Pairing of 11 active electrons in levels of a ring: quasi-spin bounds

Above two frozen levels, the model keeps six levels (m=±2, m=±3, m=±4, m=±5, m=±6, m=±7) at ε = 0, 5, 12, 21, 32, 45 (in model units), with room for 2, 2, 2, 2, 2, 2 time-reversed pairs. Of the 11 electrons, one in m=±2 stays unpaired (seniority 1), and its fixed energy 0 is left out. With p_j pairs in level j, and S₊ = Σ S_j₊ creating a pair in any state,
H = 10 p₂ + 24 p₃ + 42 p₄ + 64 p₅ + 90 p₆ − G S₊S₋, G = 20.
Bound the lowest energy E in this sector.

Bounds are rounded outwards (lower ones down, upper ones up), and the terms that go into them to the safe side. Gaps come from the printed numbers, unless stated otherwise.

Blocking leaves Ω = 1, 2, 2, 2, 2, 2 places for 5 pairs. The levels are quasi-spins 1/2, 1, 1, 1, 1, 1, with S_j₊S_j₋ = p_j(Ω_j − p_j + 1). The Fermi sea p = (1, 2, 2, 0, 0, 0) gives E ≤ 68 − 20·(1·1 + 2·1 + 2·1) = −32. The total quasi-spin is ≤ 11/2, so its Casimir gives S₊S₋ ≤ 5·7 = 35 and E ≥ 68 − 20·35 = −632. The state φ that attains 35 fills each level to 5/11, and has energy (5/11)·460 − 700 ≤ −490.9.

Cauchy–Schwarz. With weights w = 0.11, 0.2, 0.19, 0.18, 0.17, 0.15 of sum 1, S₊S₋ ≤ Σ S_j₊S_j₋/w_j, so H ≥ Σ f_j(p_j) with convex f_j:
f₁ = −(20/0.11) p(2 − p), increments −181.8
f₂ = 10 p − (20/0.2) p(3 − p), increments −190.0, 10.0
f₃ = 24 p − (20/0.19) p(3 − p), increments −186.5, 24.0
f₄ = 42 p − (20/0.18) p(3 − p), increments −180.2, 42.0
f₅ = 64 p − (20/0.17) p(3 − p), increments −171.3, 64.0
f₆ = 90 p − (20/0.15) p(3 − p), increments −176.7, 90.0
The 5 smallest increments end at −176.7 (next: −171.3) and give p = (1, 1, 1, 1, 0, 1), so E ≥ −181.82 − 190 − 186.53 − 180.23 + 0 − 176.67 ≥ −915.3.

Pair vibrations (RPA). Close the lowest three levels, with five pairs and energy 68. Let b = S_j₋/√Ω_j above and S_j₊/√Ω_j below. Then b†b is at most the number of excitations and [b, b†] ≤ 1, so Bogoliubov's sum of squares for true bosons, if stable, still bounds H from below. Give the bosons the coupling 1.5, and bound the other 18.5 of G by the Casimir. The modes solve
1/z + 2/(z − 10) + 2/(z − 24) + 2/(42 − z) + 2/(64 − z) + 2/(90 − z) = 1/1.5.
At z = 32.2 the left side is at most 0.031056 + 0.090091 + 0.243903 + 0.204082 + 0.062894 + 0.034603 < 1/1.5, so this chemical potential is stable, and the roots below that are ≤ 1.15, 13.13 and 32.2. Their shifts from the closed levels give the zero-point energy, so E ≥ 68 − (1.15 − 0) − (13.13 − 10) − (32.2 − 24) − 18.5·35 ≥ −592.0.

Two-level pieces. Write H as a sum of five pieces, each with one step of the spectrum and a share of G, so that E is at least the sum of their minima. With q pairs above level k, a piece is tridiagonal in q, for two quasi-spins that Perron–Frobenius makes maximal.
k | piece | quasi-spins | q | lowest ≥
1 | 10 q − 1.4 S₊S₋ | 1/2, 5 | 4 to 5 | −5.10
2 | 14 q − 3.4 S₊S₋ | 3/2, 4 | 2 to 5 | −71.24
3 | 18 q − 4.8 S₊S₋ | 5/2, 3 | 0 to 5 | −123.50
4 | 22 q − 5.4 S₊S₋ | 7/2, 2 | 0 to 4 | −154.58
5 | 26 q − 5 S₊S₋ | 9/2, 1 | 0 to 2 | −156.51
Piece 1 has diagonal (−0.6, 8) and off-diagonal −1.4·(√30). Shifted by 5.10, its pivots are 4.50, 0.033 > 0.
Piece 2 has diagonal (−29.8, −32.8, −22.2, 2) and off-diagonal −3.4·(√54, √80, √60). Shifted by 71.24, its pivots are 41.4, 23.4, 9.48, 0.064 > 0.
Piece 5 has diagonal (−125, −104, −63) and off-diagonal −5·(√50, √48). Shifted by 156.51, its pivots are 31.5, 12.8, 0.052 > 0.
Summing all five, E ≥ −511.0.

Barta. No off-diagonal element of H is positive, so E is at least the least local energy Hψ/ψ of any ψ > 0. With the amplitude Π x_j^p_j on each placement of the 5 pairs, Hψ/ψ = Σ 2ε_j p_j − G[5 + (Σ p_j/x_j)(Σ (Ω_j − p_j) x_j)]. For x = 1, 0.958, 0.894, 0.817, 0.748, 0.673, the five lowest of the 96 fillings p and the highest are
(1, 0, 2, 2, 0, 0): 132 − 20·(5 + 5.68512·4.758) ≥ −509.0
(0, 0, 0, 2, 1, 2): 328 − 20·(5 + 6.7567·5.452) ≥ −508.8
(1, 1, 1, 2, 0, 0): 118 − 20·(5 + 5.611·4.694) ≥ −508.8
(1, 2, 2, 0, 0, 0): 68 − 20·(5 + 5.325·4.476) ≥ −508.7
(1, 2, 0, 2, 0, 0): 104 − 20·(5 + 5.536·4.63) ≥ −508.7
(1, 2, 0, 0, 0, 2): 200 − 20·(5 + 6.06·4.918) ≥ −496.1
So E ≥ −509.0.

The projected BCS state (S₁₊ + 0.96 S₂₊ + 0.9 S₃₊ + 0.82 S₄₊ + 0.75 S₅₊ + 0.66 S₆₊)⁵|blocked⟩/5! has a squared norm of about 77.2, the t⁵ coefficient of (1 + t) (1 + 0.9216 t)² (1 + 0.81 t)² (1 + 0.6724 t)² (1 + 0.5625 t)² (1 + 0.4356 t)². It has ⟨p⟩ ≈ 0.558, 1.07, 1.00, 0.898, 0.802, 0.672 and, from unrounded values, Σ 2ε_j⟨p_j⟩ ≤ 184.1804 and ⟨S₊S₋⟩ ≥ 34.369234, so E ≤ 184.1804 − 20·34.369234 ≤ −503.204. Barta's least and greatest local energies Hψ/ψ for a converged ψ > 0 (96 components, 20 ms) give −503.228 ≤ E ≤ −503.227, with ⟨p⟩ ≈ 0.558, 1.07, 0.995, 0.904, 0.796, 0.679. That upper bound is a gain of 471.227 on the sea, of which this projected state misses 0.0049%.

The column G = 20 gives the gap from each lower bound above to −503.227, as a share of that gain. The other two use their own gains, and retuned, unrounded bounds.
method | G = 5 | G = 20 | G = 80 | time
Casimir | 176% | 27% | 6.1% | <1 ms
Cauchy–Schwarz | 185% | 87% | 71% | 40 ms
bosons | 103% | 19% | 4.3% | 0.2 s
two-level pieces | 33% | 1.6% | 0.088% | 0.1 s
Barta | 23% | 1.2% | 0.064% | 30 ms